Contact forces on a line: energy bounds for AABBC with masses 1 : 4 : 2

Particles on a continuous line, at zero total momentum, have H = Σpᵢ²/2mᵢ − Σgᵢⱼ δ(xᵢ − xⱼ), with ħ = 1, masses m_A = 1, m_B = 4 and m_C = 2, and couplings g_AA = −1, g_AB = 1, g_AC = 3, g_BB = 0 and g_BC = 2. Like particles are bosons. Bound the bottom E of the spectrum of AABBC, and test its stability.

Bounds given as decimals are rounded outwards (lower ones down, upper ones up), and decimal values of ε down. Percentages come from the printed numbers.

Pairs. If the kinetic energy is shared out as Σaᵢⱼpᵢⱼ², with pᵢⱼ conjugate to xᵢ − xⱼ, each attractive pair contributes at least −g²/4a. With μ the reduced mass, the naive a = 1/(8μ) drops the pairs' overall motion, and Hall and Post's a = (mᵢ + mⱼ)/(2μΣm) does not. Their optimized version also mixes spectators' momenta into each pᵢⱼ (particles are numbered alphabetically). Percentages are gaps to the best upper bound, relative to its size.
The attractive pairs AB, AC and BC get a = (5/32, 3/16, 3/32) and E ≥ 4 × (−8/5) + 2 × (−12) + 2 × (−32/3) = −776/15 (183%), or a = (25/96, 3/16, 3/16) and E ≥ 4 × (−24/25) + 2 × (−12) + 2 × (−16/3) = −2888/75 (110%). With p₁₃ = (p₁ − p₃)/2 − (35/149)p₂ − (107/596)p₄ − (113/596)p₅, p₁₅ = (p₁ − p₅)/2 − (167/542)p₂ − (70/271)(p₃ + p₄) and p₃₅ = (p₃ − p₅)/2 − (27/316)(p₁ + p₂) − (33/316)p₄, the shares can be a = (0.1692, 0.4855, 0.2469), rounded down, and E ≥ −23.28 (27%).

Orderings. Cut space into the orderings of the particles, and split each contact's g into shares y and y′ for the two orderings that meet there. In one ordering, give the particles numbers u that step up by y from left to right. Completing the squares |∂ᵢΨ + 2mᵢuᵢΨ|², with Σmu shifted to 0, absorbs those shares and leaves the energy ε = −2[Σmu² − (Σmu)²/Σm], so E ≥ min ε. One choice is y = g/2. Another is Barta's, 2mᵢuᵢ = −∂ᵢ ln ψ for ψ = exp(−Σκᵢⱼ|xᵢ − xⱼ|) with κ = μg, and then ε is ψ's local energy. Mirror images are counted together.
Here κ = −1/2 (AA), 4/5 (AB), 2 (AC), 0 (BB) and 8/3 (BC).
ordering | ε for y = g/2 | 2mu from ψ | its ε
AABBC | −33/8 | −31/10, −41/10, −16/15, −16/15, 28/3 | −35.28
AABCB | −515/24 | −31/10, −41/10, −16/15, 4, 64/15 | −19.63
AACBB | −419/24 | −31/10, −41/10, −4/3, 64/15, 64/15 | −18.21
ABABC | −43/3 | −31/10, −8/3, −5/2, −16/15, 28/3 | −30.74
ABACB | −139/3 | −31/10, −8/3, −5/2, 4, 64/15 | −15.10
ABBAC | −43/3 | −31/10, −8/3, −8/3, −9/10, 28/3 | −28.77
ABBCA | −43/3 | −31/10, −8/3, −8/3, 16/3, 31/10 | −18.50
ABCAB | −139/3 | −31/10, −8/3, 0, 3/2, 64/15 | −9.10
ABCBA | −25 | −31/10, −8/3, 0, 8/3, 31/10 | −11.39
ACABB | −91/3 | −31/10, −16/3, −1/10, 64/15, 64/15 | −593/36
ACBAB | −25 | −31/10, −16/3, 8/3, 3/2, 64/15 | −16.21
BAABC | −155/24 | −64/15, −3/2, −5/2, −16/15, 28/3 | −28.45
BAACB | −233/8 | −64/15, −3/2, −5/2, 4, 64/15 | −12.81
BABAC | −25 | −64/15, −3/2, −8/3, −9/10, 28/3 | −953/36
BACAB | −73 | −64/15, −3/2, 0, 3/2, 64/15 | −6.81
BBAAC | −179/24 | −64/15, −64/15, 1/10, −9/10, 28/3 | −26.74
Halving is limited by BACAB, where u = (0, 1/2, 2, 7/2, 4) and E ≥ −2[169/2 − 24²/12] = −73 (299%). Barta's choice is limited by AABBC, and gives E ≥ −35.28 (93%).

Best shares. Maximizing min ε, with y + y′ ≥ g at each contact, is a convex problem, whose solution is rounded here. The last column compares its multipliers with the orderings' probabilities in the best one-term trial state, each rounded so that they add up to 1.
ordering | y | ε | probability
AABBC | −0.5, 1.46, 0, 1.8 | −18.84 | 0.075 / 0.051
AABCB | −0.5, 1.57, 0.95, 0.2 | −18.93 | 0.078 / 0.076
AACBB | −0.5, 1.53, 1.05, 0 | −18.76 | 0.078 / 0.076
ABABC | 0.86, −0.46, 0.92, 1.74 | −18.93 | 0.068 / 0.051
ABACB | 0.96, −0.57, 1.82, 0.26 | −18.80 | 0.066 / 0.076
ABBAC | 0.98, 0, 0.08, 2.09 | −18.80 | 0.072 / 0.054
ABBCA | 1.16, 0, 1.42, 0.91 | −18.94 | 0.136 / 0.134
ABCAB | 1.12, 0.63, 1.18, −0.25 | −18.94 | 0.071 / 0.095
ABCBA | 1.25, 0.58, 0.58, 1.25 | −18.78 | 0.068 / 0.079
ACABB | 0.68, 1.47, 0.35, 0 | −18.98 | 0.062 / 0.064
ACBAB | 0.8, 1.37, 0.65, −0.16 | −18.81 | 0.074 / 0.080
BAABC | 0.14, −0.5, 1.11, 1.7 | −18.98 | 0.034 / 0.031
BAACB | 0.04, −0.5, 1.93, 0.3 | −18.78 | 0.032 / 0.045
BABAC | 0.02, 0.42, −0.11, 2.2 | −18.81 | 0.038 / 0.033
BACAB | −0.12, 1.07, 1.07, −0.12 | −19.02 | 0.017 / 0.029
BBAAC | 0, 0.58, −0.5, 2.32 | −18.76 | 0.031 / 0.026
So E ≥ −19.02, and with six decimals in y, E ≥ −18.87 (3.1%, 0.1 s).

Upper bounds. The state exp(−Σ c × gap between neighbours) is continuous if each rate c depends only on the two groups that the gap separates, and an ordering then has weight Π1/c, as does its mirror image.
Barta's ψ has c = 31/10 (A|ABBC), 64/15 (B|AABC), 28/3 (C|AABB), 36/5 (AA|BBC), 173/30 (AB|ABC), 253/30 (AC|ABB), 128/15 (BB|AAC) and 124/15 (BC|AAB), and the weighted mean of its unrounded ε gives E ≤ −17.35. Rates (3.3, 5.5, 8.1, 7, 7, 8.3, 8.7, 8.8) give −18.12, and a sum of six such terms gives −18.31 (6.7 s).

Result. The same method bounds the fragments, whose energies are the break-up thresholds. For the whole cluster, −18.87 ≤ E ≤ −18.31. The thresholds obey E(ABBC) ≥ −13.04, E(AABC) ≥ −11.51, E(ABC) + E(AB) ≥ −7.96 and E(BBC) + E(AA) ≥ −6.12, and the rest are no lower than the last, so AABBC is stable by at least 5.2.